N-representability conditions along a potential curve: starting from 6 electrons in 6 orbitals of Si₂²⁺ at 2.31 Å

We compare three geometries.
A. Si₂²⁺, with its nuclei 2.31 Å apart along z.
B. Si₂²⁺, with its nuclei 3.60 Å apart along z.
C. Si₂²⁺, with its nuclei 5.15 Å apart along z.

We keep 6 electrons in 6 atom-centred combinations of RHF/cc-pVTZ orbitals, and freeze the other 20. They are 1 = s(Si1), 2 = s(Si2), 3 = sp(Si1→Si2), 4 = sp(Si2→Si1), 5 = px(Si1), 6 = py(Si2). At B, 3 = p(Si1→Si2) and 4 = p(Si2→Si1). At C, 3 = p(Si1→Si2) and 4 = p(Si2→Si1).

H = Σ h_pq E_pq + ½ Σ (pq|rs)(E_pq E_rs − δ_qr E_ps), where E_pq = a_p†a_q + b_p†b_q, and a and b annihilate up and down electrons. Our bounds are for this finite model, defined by these rounded integrals, with h_pq = h_qp, (pq|rs) = (qp|rs) = (rs|pq) and all others zero. Repulsion integrals under 4 were replaced by their mean field. All energies are in millihartree. H leaves out the nuclear repulsion and the frozen electrons' energy, which change with the geometry, so only the gaps can be compared between geometries. Each integral is given at A/B/C.
h11 = −2326/−2194/−2040, h22 = −2326/−2194/−2040, h33 = −2361/−1924/−1693, h44 = −2361/−1924/−1693, h55 = −2093/−1830/−1673, h66 = −2093/−1830/−1673, h12 = 36/−3/0, h13 = −225/−135/−57, h14 = −30/−4/−2, h23 = −30/−4/−2, h24 = −225/−135/−57, h34 = −352/−77/−9
(11|11) = 458/441/436, (11|22) = 167/136/102, (11|33) = 372/379/377, (11|44) = 225/160/109, (11|55) = 384/384/383, (11|66) = 179/137/100, (22|22) = 458/441/436, (22|33) = 225/160/109, (22|44) = 372/379/377, (22|55) = 179/137/100, (22|66) = 384/384/383, (33|33) = 462/384/366, (33|44) = 326/191/118, (33|55) = 356/333/328, (33|66) = 238/159/107, (44|44) = 462/384/366, (44|55) = 238/159/107, (44|66) = 356/333/328, (55|55) = 381/375/374, (55|66) = 191/137/99, (66|66) = 381/375/374
(13|13) = 47/77/80, (14|14) = 6/0/0, (15|15) = 80/82/82, (23|23) = 6/0/0, (24|24) = 47/77/80, (26|26) = 80/82/82, (34|34) = 27/6/0, (35|35) = 28/22/21, (46|46) = 28/22/21
(11|13) = −21/−14/−6, (11|14) = 17/0/0, (11|23) = −23/−7/0, (11|24) = 27/24/13, (22|13) = 27/24/13, (22|14) = −23/−7/0, (22|23) = 17/0/0, (22|24) = −21/−14/−6, (33|12) = −9/0/0, (33|13) = 47/25/7, (33|23) = −23/−5/0, (33|24) = 39/32/16, (33|34) = 51/8/0, (44|12) = −9/0/0, (44|13) = 39/32/16, (44|14) = −23/−5/0, (44|24) = 47/25/7, (44|34) = 51/8/0, (55|12) = −5/0/0, (55|13) = 15/0/0, (55|14) = 5/0/0, (55|23) = −19/−5/0, (55|24) = 28/23/13, (55|34) = 17/0/0, (66|12) = −5/0/0, (66|13) = 28/23/13, (66|14) = −19/−5/0, (66|23) = 5/0/0, (66|24) = 15/0/0, (66|34) = 17/0/0
(12|13) = −6/0/0, (12|24) = −6/0/0, (12|34) = −4/0/0, (13|14) = −12/−5/0, (13|24) = 5/8/4, (13|34) = 20/11/4, (14|34) = −4/0/0, (15|35) = 19/5/0, (23|24) = −12/−5/0, (23|34) = −4/0/0, (24|34) = 20/11/4, (26|46) = 19/5/0

We want one set of conditions that bounds the energy E of the lowest singlet well at all three geometries. Which are needed where? The variational 2-RDM (two-electron reduced density matrix) lower bound, or bootstrap, is a semidefinite program. Its unknowns are the one- and two-body moments (expectation values), and it minimizes ⟨H⟩ under conditions that the true state meets. The moments that it finds, the minimizer, need not be those of any state. They can be taken real, and averaged over spin rotations and the changes of orbitals' signs that leave H unchanged. We start with the sum rules ⟨N⟩ = 6, ⟨E_pq N⟩ = 6⟨E_pq⟩ and ⟨S²⟩ = 0, and with ⟨O†O⟩ ≥ 0 for every O that removes two electrons (the P condition), adds two (Q) or moves one (G). At each step we try further conditions, going on to larger ones, up to a limit, if none gains much. We shortlist them by their results, and from that list keep the cheapest that lowers the largest gap at least half as much as the best.

For orbital 1, say, α1 = a1†a1, β1 = b1†b1, α1′ = 1 − α1, n1 = E11, m1 = 2 − n1, q1 = n1 − 1, S1 is its spin, and z1 and s1 project on zero and single occupation. Numbers are computed in floating point unless they are called proved. Proved bounds are rounded outwards. Unproved energies and gains can be off by 1 in their last digit, as we round them so that they add up. Working uses the printed numbers, an expectation value given without working uses the unrounded moments, and a 0 may be a small number rounded.

The upper bounds come from trial states. Their main configurations are given as the number of electrons in each orbital, with their weights rounded down.
At A, the lowest singlet eigenvector is at −10326.697, with 221100 53.7%, 222000 20.2%, 220200 20.2%, 021120 1.4%, 201102 1.4%, 022020 0.58%.
At B, the lowest singlet eigenvector is at −9083.107, with 221100 79.6%, 222000 7.8%, 220200 7.8%, 021120 1.3%, 201102 1.3%, 122100 0.43%.
At C, the lowest singlet eigenvector is at −8387.990, with 221100 95.8%, 021120 1.6%, 201102 1.6%, 222000 0.23%, 220200 0.23%, 122100 0.16%.

Step 1. P, Q and G leave gaps of 3.402, 5.176 and 6.020.

We look at A. We show a few of the moments, rounded, in units of 10⁻⁴. We mostly pick ones that differ a lot from the trial state's, or that a test below depends on.
moment | meaning | trial state | minimizer
m1n5 | holes in s(Si1) times electrons in px(Si1) | 1056 | 1236
m1n6 | holes in s(Si1) times electrons in py(Si2) | 32 | 180
S3·S6 | spin correlation of sp(Si1→Si2) and py(Si2) | 0 | −53
S4·S5 | spin correlation of sp(Si2→Si1) and px(Si1) | 0 | −53
S5·S6 | spin correlation of px(Si1) and py(Si2) | 0 | −67
E31 | an electron from s(Si1) to sp(Si1→Si2) | 158 | 201
E42 | an electron from s(Si2) to sp(Si2→Si1) | 158 | 201
Against the trial state, the minimizer changes the terms of H that move no electrons by +1.10. Among the others, it saves most on moving an electron from s(Si1) to sp(Si1→Si2) (−1.82), then an electron from s(Si2) to sp(Si2→Si1) (−1.82), then an electron from s(Si1) to sp(Si2→Si1) (−0.63).

To find the numbered tests, we scan thousands of simple inequalities at the minimizer, and pick a few that it breaks, favouring short ones with a large estimated gain.

(1) X = α5 + α6 − α1′ takes integer values, so X(X − 1) ≥ 0.
⟨½X(X − 1)⟩ = ⟨α1′ − α1′α5 − α1′α6 + α5α6⟩ = 344 − 301 − 58 + 0 = −15, which is impossible. The trial state gives 16.8.

We look at B.
moment | meaning | trial state | minimizer
m2n6 | holes in s(Si2) times electrons in py(Si2) | 665 | 941
q4n6 | excess electrons in p(Si2→Si1) times electrons in py(Si2) | 0 | −205
S3·S6 | spin correlation of p(Si1→Si2) and py(Si2) | 0 | −278
S4·S5 | spin correlation of p(Si2→Si1) and px(Si1) | 0 | −278
E51² | a pair from s(Si1) to px(Si1) | −2544 | −2773
Against the trial state, the minimizer changes the terms of H that move no electrons by +5.65. Among the others, it saves most on moving a pair from s(Si1) to px(Si1) (−1.88), then a pair from s(Si2) to py(Si2) (−1.88), then a pair from s(Si1) to p(Si1→Si2) (−1.80).

(2) X = α4 + β6 − α2′ takes integer values, so X(X − 1) ≥ 0.
⟨½X(X − 1)⟩ = ⟨α2′ − α2′α4 − α2′β6 + α4β6⟩ = 285 − 178 − 245 + 107 = −31, which is impossible. The trial state gives 0.

We look at C.
moment | meaning | trial state | minimizer
z2 | s(Si2) empty | 165 | 251
S2·S6 | spin correlation of s(Si2) and py(Si2) | 0 | 48
S3·S4 | spin correlation of p(Si1→Si2) and p(Si2→Si1) | −7435 | −3016
S3·S6 | spin correlation of p(Si1→Si2) and py(Si2) | 0 | −2325
E31² | a pair from s(Si1) to p(Si1→Si2) | −4 | −977
Against the trial state, the minimizer changes the terms of H that move no electrons by +5.77. Among the others, it saves most on moving a pair from s(Si1) to p(Si1→Si2) (−7.79), then a pair from s(Si2) to p(Si2→Si1) (−7.79).

(3) The spin of s(Si2) can't pair fully with p(Si1→Si2) and px(Si1) at once. They have spin j ≤ 1, and its product with a spin ½ is at least −(j + 1)/2. So S2·(S3 + S5) ≥ −s2.
⟨s2 + S2·S3 + S2·S5⟩ = 36 + (−86) + (−47) = −97, which is impossible. The trial state gives 6.3.

(4) The spin of py(Si2) can couple to s(Si2) only while that holds one electron, and S2·S6 is −¾ in a singlet and ¼ in a triplet. So S2·S6 ≤ ¼ s2.
⟨¼ s2 − S2·S6⟩ = ¼(36) − 48 = −39, which is impossible. The trial state gives 4.7.

Erdahl's T1 condition is ⟨O†O + OO†⟩ ≥ 0 for any sum O of products of three annihilators. The three-body terms cancel. T2 is like T1, but for products of a creator followed by two annihilators. Three sets in braces give the orbitals for each of O's three factors. Doublet or quartet limits O to that spin. We can ask that a few orbitals have a positive reduced density matrix, with only the electron numbers and spins that the other orbitals can complete. Its higher moments are new unknowns, shared with any other condition on those orbitals.
A condition's cost is its number of Lagrange multipliers: one for an equation or inequality, and r(r + 1)/2 for each spin block with r rows, which makes 2034 for P, Q and G. Its gain is the rise in the bound when we add it and solve again.
To search for good orbitals for a type of condition, we estimate the gains of many choices at one geometry, solve with up to three of the most promising, and list the best at that geometry. Other candidates may just take the orbitals of a numbered test. In all we solve with 17 conditions, and list 13.
condition | cost | gain at A | gain at B | gain at C | largest gap
(4) alone | 1 | 0.004 | 0.043 | 0.244 | 5.776
(3) alone | 1 | 0.000 | 0.073 | 0.650 | 5.370
(1) for every choice of orbitals | 20 | 0.140 | 0.111 | 0.028 | 5.992
(4) for every choice of orbitals | 30 | 0.024 | 0.123 | 1.268 | 5.053
quartet T2 on {1}†{1,3,4,6}{2,3,4,6} | 55 | 0.157 | 0.943 | 1.210 | 4.810
(2) for every choice of orbitals | 60 | 0.011 | 0.425 | 0.230 | 5.790
T1 on {5}{1,3}{1,2,3,4} | 93 | 0.674 | 1.410 | 0.875 | 5.145
density matrix of {2,3,4} | 105 | 0.705 | 1.327 | 1.614 | 4.406
density matrix of {1,5,6} | 105 | 0.059 | 0.052 | 0.421 | 5.599
density matrix of {2,4,6} | 105 | 0.620 | 1.277 | 2.451 | 3.899
density matrix of {2,3,5} | 105 | 0.038 | 0.192 | 0.700 | 5.320
quartet T2 on {1,2,3}†{1,3,4}{2,3,4} | 171 | 0.626 | 1.954 | 0.388 | 5.632
T2 on {1,2,4}†{1,3}{3,4} | 276 | 0.231 | 1.006 | 1.229 | 4.791
We keep quartet T2 on {1}†{1,3,4,6}{2,3,4,6}, and the gaps become 3.245, 4.233 and 4.810.

Step 2. The largest gap is at C.
moment | meaning | trial state | minimizer
z2 | s(Si2) empty | 165 | 251
q3n5 | excess electrons in p(Si1→Si2) times electrons in px(Si1) | 0 | −2573
S3·S4 | spin correlation of p(Si1→Si2) and p(Si2→Si1) | −7435 | −3136
S3·S6 | spin correlation of p(Si1→Si2) and py(Si2) | 0 | −2339
E42² | a pair from s(Si2) to p(Si2→Si1) | −4 | −1009

(5) W = 3 S2·S3 + 2 S2·S5 vanishes unless s(Si2) has an unpaired electron. If only orbital 3 has one too, W ≥ −9/4, and if only 5 has, W ≥ −3/2. If both have, W is 5/4 in the quartet and −5/4 ± ½√7 in the doublets. So, rounding down, W ≥ −(21/8) s2.
⟨(21/8) s2 + 3 S2·S3 + 2 S2·S5⟩ = (21/8)(36) + 3(−104) + 2(−32) = −281.5, which is impossible. The trial state gives 11.8.

(6) This tests the spins and occupations of s(Si1), p(Si1→Si2) and px(Si1) with the T1 operators u = a1a3b5, v = a1b3a5 and w = a1b1a5, writing (u,v) for ⟨u†v + vu†⟩.
(u,u) = ⟨α1α3β5 + α1′α3′β5′⟩ = ⟨α1′ − α1′α3 − α1′β5 + α3β5⟩ = 222 − 147 − 202 + 118 = −9, which is already impossible
(v,v) = ⟨α1β3α5 + α1′β3′α5′⟩ = ⟨α1′ − α1′β3 − α1′α5 + β3α5⟩ = 222 − 140 − 196 + 118 = 4
(w,w) = ⟨α1β1α5 + α1′β1′α5′⟩ = ⟨α5 + α1′β1′ − α1′α5 − β1′α5⟩ = 1618 + 202 − 196 − 202 = 1422
(u,v) = ⟨−a3†b5†b3a5⟩ = 95
(u,w) = ⟨−a3†b5†b1a5⟩ = −50
(v,w) = ⟨−b3†b1α1′ + b3†b1α5⟩ = −(−23) + 117 = 140
For O = 6u − 6v + w, (O,O) = 36(−9) + 36(4) + 1422 − 72(95) + 12(−50) − 12(140) = −7878, which is impossible. The trial state gives 39.

Braces limit O to some orbitals.
We solve with 17 conditions, and list 9.
condition | cost | gain at A | gain at B | gain at C | largest gap
quartet T2 on {2}†{2,3,5}{3,4,5} | 21 | 0.036 | 0.684 | 1.159 | 3.651
T1 on {1,3,5} | 37 | 0.254 | 0.278 | 0.905 | 3.955
T1 on {6}{2,3}{2,3,4} | 42 | 0.484 | 1.326 | 1.094 | 3.716
T2 on {2}†{2,4}{2,3,4,6} | 93 | 0.036 | 0.457 | 1.576 | 3.776
density matrix of {1,3,5} | 105 | 0.493 | 0.806 | 1.532 | 3.427
(5) for every choice of orbitals | 120 | 0.000 | 0.021 | 0.669 | 4.212
density matrices of {2,3,4} and {2,4,6} | 210 | 1.215 | 2.236 | 2.987 | 2.030
T1 on {2,3,4,6} | 220 | 0.788 | 1.562 | 1.824 | 2.986
T1 on {1,3,4,5} | 220 | 0.715 | 0.924 | 1.376 | 3.434
We keep the density matrices of {2,3,4} and {2,4,6}, and the gaps become 2.030, 1.997 and 1.823.

Step 3. The largest gap is at A.
moment | meaning | trial state | minimizer
m1m2 | holes in s(Si1) times holes in s(Si2) | 32 | 185
m1n5 | holes in s(Si1) times electrons in px(Si1) | 1056 | 1191
m2n5 | holes in s(Si2) times electrons in px(Si1) | 32 | 143
S5·S6 | spin correlation of px(Si1) and py(Si2) | 0 | −33
E31 | an electron from s(Si1) to sp(Si1→Si2) | 158 | 201

(7) This tests the amplitude for moving two electrons from s(Si1) to sp(Si1→Si2) and sp(Si2→Si1) with the T1 operators u = a1b1a5, v = b1a3a5 and w = b3a4a5.
(u,u) = ⟨α1β1α5 + α1′β1′α5′⟩ = ⟨α5 + α1′β1′ − α1′α5 − β1′α5⟩ = 322 + 299 − 294 − 301 = 26
(v,v) = ⟨β1α3α5 + β1′α3′α5′⟩ = ⟨β1′ − β1′α3 − β1′α5 + α3α5⟩ = 329 − 203 − 301 + 190 = 15
(w,w) = ⟨β3α4α5 + β3′α4′α5′⟩ = ⟨1 − β3 − α4 − α5 + β3α4 + β3α5 + α4α5⟩ = 10000 − 5003 − 5001 − 322 + 2899 + 183 + 146 = 2902
(u,v) = ⟨a3†a1β1′ − a3†a1α5⟩ = 24 − 48 = −24
(u,w) = ⟨−a4†b3†b1a1⟩ = −274
(v,w) = ⟨a4†b3†b1a3⟩ = −24
For O = 10u + 8v + w, (O,O) = 100(26) + 64(15) + 2902 + 160(−24) + 20(−274) + 16(−24) = −3242, which is impossible. The trial state gives 113.

(8) X = α5 + α6 − α2′ takes integer values, so X(X − 1) ≥ 0.
⟨½X(X − 1)⟩ = ⟨α2′ − α2′α5 − α2′α6 + α5α6⟩ = 306 − 41 − 272 + 0 = −7, which is impossible. The trial state gives 16.8. Mixing in 7/23.8 ≈ 29% of the trial state would repair it, so alone it can close at most that much of the gap.

We solve with 14 conditions, and list 9.
condition | cost | gain at A | gain at B | gain at C | largest gap
(8) alone | 1 | 0.018 | 0.000 | 0.005 | 2.012
T1 on {5}{1,3}{1,4} | 34 | 0.342 | 0.409 | 0.318 | 1.688
T2 on {1,4}†{4}{1,3} | 46 | 0.072 | 0.024 | 0.006 | 1.973
density matrix of {2,5,6} | 105 | 0.018 | 0.040 | 0.005 | 2.012
quartet T2 on {1,3,4}†{1,4,5}{3,4,5} | 171 | 0.333 | 0.218 | 0.437 | 1.779
quartet T2 on {1,2,3}†{1,3,4}{2,3,4} | 171 | 0.143 | 0.585 | 0.701 | 1.887
density matrices of {1,3,4} and {3,4,5} | 210 | 0.575 | 0.400 | 0.700 | 1.597
T1 on {1,3,4,5} | 220 | 0.520 | 0.561 | 0.918 | 1.510
T1 on {1,3}{1,5}{2,3,4,5} | 281 | 0.518 | 0.510 | 0.940 | 1.512
We keep T1 on {5}{1,3}{1,4}, and the gaps become 1.688, 1.588 and 1.505.

Step 4. The largest gap is at A.
moment | meaning | trial state | minimizer
m1m2 | holes in s(Si1) times holes in s(Si2) | 32 | 180
m2n5 | holes in s(Si2) times electrons in px(Si1) | 32 | 150
S5·S6 | spin correlation of px(Si1) and py(Si2) | 0 | −36
E21 | an electron from s(Si1) to s(Si2) | −40 | −84
E31 | an electron from s(Si1) to sp(Si1→Si2) | 158 | 231

(9) This tests the amplitude for moving an electron from s(Si1) to s(Si2) with the T1 operators u = b1a5a6, v = b2a5a6 and w = a2b5a6.
(u,u) = ⟨β1α5α6 + β1′α5′α6′⟩ = ⟨β1′ − β1′α5 − β1′α6 + α5α6⟩ = 326 − 298 − 27 + 5 = 6
(v,v) = ⟨β2α5α6 + β2′α5′α6′⟩ = ⟨β2′ − β2′α5 − β2′α6 + α5α6⟩ = 309 − 29 − 279 + 5 = 6
(w,w) = ⟨α2β5α6 + α2′β5′α6′⟩ = ⟨α2′ − α2′β5 − α2′α6 + β5α6⟩ = 309 − 29 − 273 + 29 = 36
(u,v) = ⟨−b2†b1 + b2†b1α5 + b2†b1α6⟩ = −(−42) + (−10) + (−7) = 25
(u,w) = ⟨−a2†b5†b1a5⟩ = −11
(v,w) = ⟨−a2†b5†b2a5⟩ = −18
For O = 3u − 3v − w, (O,O) = 9(6) + 9(6) + 36 − 18(25) − 6(−11) + 6(−18) = −348, which is impossible. The trial state gives 215.

We solve with 25 conditions, and list 11.
condition | cost | gain at A | gain at B | gain at C | largest gap
T1 on {5}{6}{1,2} | 13 | 0.074 | 0.012 | 0.015 | 1.614
quartet T2 on {1,3,4} | 45 | 0.171 | 0.011 | 0.216 | 1.577
T1 on {6}{2,3,4}{2,3,4} | 51 | 0.072 | 0.185 | 0.059 | 1.616
density matrix of {1,3,4} | 105 | 0.440 | 0.153 | 0.614 | 1.435
T2 on {1,4}†{1,3}{1,2,3} | 157 | 0.000 | 0.000 | 0.456 | 1.688
T1 on {1,2,3,4} | 220 | 0.208 | 0.215 | 0.210 | 1.480
T2 on {1,3,4}†{1,3}{1,4} | 276 | 0.171 | 0.011 | 0.285 | 1.577
T2 on {1,3,4}†{1,3}{1,2,4} | 681 | 0.222 | 0.342 | 0.817 | 1.466
density matrix of {1,2,3,4} | 860 | 1.424 | 1.348 | 1.422 | 0.264
T1 on {1,2,3,4,5} | 875 | 0.699 | 0.553 | 0.724 | 1.035
quartet T2 on {1,2,3,4,5} | 1275 | 0.764 | 0.770 | 0.986 | 0.924
We keep the density matrix of {1,2,3,4}, and the gaps become 0.264, 0.240 and 0.083.

T2′ extends T2 by letting each of its two squares add its own single annihilators, on any of the same orbitals, to O.
The non-parallelity error, the largest gap less the smallest, has gone from 2.618 to 0.181. For comparison, P, Q and G would leave 0.979, 1.386 and 1.147 with all of T1 at a cost of 2695, or 0.024, 0.054 and 0.956 with all of T2′ at a cost of 30201.

For the conditions that we kept, the Lagrange multipliers write H as a constant plus terms with nonnegative expectation values (a sum-of-squares certificate, too long to print). Rounding them and the trial states, checking in exact arithmetic and rounding the result outwards proves −10326.961 ≤ E(A) ≤ −10326.696, −9083.348 ≤ E(B) ≤ −9083.107 and −8388.073 ≤ E(C) ≤ −8387.989.
Evaluating the certificate in the trial state shows where the remaining gap at A is, rounded so as to add up: 0.054 in P, 0.059 in Q, 0.097 in G, 0.022 in the density matrices of {2,3,4} and {2,4,6}, 0.009 in T1 on {5}{1,3}{1,4} and 0.023 in the density matrix of {1,2,3,4}. The other condition has under 0.001.